Ground-state bootstrap of a Kerr oscillator with one- and three-photon driving

A bosonic mode a has, with no cut-off on the number of quanta,
  H = a†²a² − 2a†a − 2(a† + a) − 0.5(a†³ + a³).
Bound its lowest eigenvalue E₀ on both sides.

Bounds, including derived ones, are rounded outwards (lower ones down, upper ones up). Widths and growth factors come from the printed numbers, and keep two significant digits.

Means are taken in a ground state, averaged over complex conjugation, so they are real. The equation of motion is
  [a, H] = 2a†a² − 1.5a†² − 2a − 2
For y(m, n) = ⟨a†ᵐaⁿ⟩, stationarity is the recursion
  2(m − n) y(m + 1, n + 1) + 1.5n y(m + 2, n − 1) − 1.5m y(m − 1, n + 2) + (m − n)(m + n − 3) y(m, n) + 1.5n(n − 1) y(m + 1, n − 2) + 2n y(m, n − 1) − 2m y(m − 1, n) − 1.5m(m − 1) y(m − 2, n + 1) + 0.5n(n − 2)(n − 1) y(m, n − 3) − 0.5m(m − 2)(m − 1) y(m − 3, n) = 0
Some of its first cases, as ⟨[O, H]⟩ = 0, are
  O = a: 2⟨a†a²⟩ − 1.5⟨a²⟩ − 2⟨a⟩ − 2 = 0
  O = a²: 4⟨a†a³⟩ − 3⟨a†a²⟩ − 2⟨a²⟩ − 7⟨a⟩ = 0
  O = a†a²: 2⟨a†²a³⟩ + 1.5⟨a⁴⟩ − 3⟨a†a³⟩ − ⟨a²⟩ − 4⟨a†a⟩ = 0
  O = a³: 6⟨a†a⁴⟩ − 4.5⟨a†²a²⟩ − 6⟨a²⟩ − 9⟨a†a⟩ − 3 = 0
No operator lowers the ground energy, so ⟨O†[H, O]⟩ ≥ 0:
  O = a: −2⟨a†²a²⟩ + 1.5⟨a³⟩ + 2⟨a†a⟩ + 2⟨a⟩ ≥ 0
  O = a†: 2⟨a†²a²⟩ − 1.5⟨a³⟩ + 2⟨a†a⟩ − 2⟨a⟩ − 2 ≥ 0
  O = a†a: 4.5⟨a³⟩ + 2⟨a⟩ ≥ 0
  O = a²: −4⟨a†³a³⟩ + 3⟨a†a⁴⟩ + 2⟨a†²a²⟩ + 3⟨a³⟩ + 4⟨a†a²⟩ ≥ 0
  O = a†²: 4⟨a†³a³⟩ − 3⟨a†a⁴⟩ + 22⟨a†²a²⟩ − 9⟨a³⟩ − 4⟨a†a²⟩ + 16⟨a†a⟩ − 8⟨a⟩ − 4 ≥ 0

By themselves, squares O†O with O above degree 2 add nothing, since their leading terms can't cancel. They count in the rows that impose both ⟨O†O⟩ ≥ 0 and ⟨O†[H, O]⟩ ≥ 0. The table has the least and greatest ⟨H⟩ that the constraints allow, for all O up to a degree, from exactly checked semidefinite duals. The width between them is relative to 0.131, the best upper bound's gain over the best coherent state, whose energy is about −9.142.

constraints | free moments | lower | upper | width | seconds
squares only | 8 | −9.294 | none | — | 0.01
both, degree 2 | 8 | −9.292 | −0.131 | 70 | 0.02
both, degree 3 | 11 | −9.27412 | −7.187 | 16 | 0.05
both, degree 4 | 14 | −9.2733416 | −9.27318 | 0.0012 | 0.08
both, degree 5 | 17 | −9.273339809 | −9.273339808 | 7.6×10⁻⁹ | 0.2

A trial state with 70 oscillator states gives E₀ ≤ −9.273339808. With constraints left out at degree 4, each bound's distance from the opposite end of the best interval, [−9.273339809, −9.273339808], grows by the factor in brackets:

restriction | lower | upper
O above degree 2 only annihilates | −9.2753 (×1100) | −6.704 (×16000)
O above degree 2 has at most one creation operator | −9.27365 (×170) | −9.206 (×420)
⟨O†[H, O]⟩ ≥ 0 only to degree 3, stationarity kept | −9.2733484 (×4.8) | −9.2722 (×7.1)
⟨O†O⟩ only to degree 3 | −9.27366 (×180) | −8.626 (×4100)

With ⟨H⟩ at most the trial state's energy, the constraints bound other means, beside uncertified values.

mean of | certified at degree 4 | an optimum with squares only
a†a | [2.89449, 2.89451] | 2.90
a†²a² | [7.89399, 7.89404] | 7.91
a† + a | [3.37947, 3.37949] | 3.36
a†² + a² | [5.54641, 5.54645] | 5.52

The best coherent state, rounded to a = 1.7, gives E₀ ≤ −9.140. The ratio ⟨a†²a²⟩/⟨a†a⟩² is in [0.9422, 0.9423], so the number distribution is narrower than Poisson's. The variance of a + a† is in [0.9144, 0.9147], below the vacuum's 1.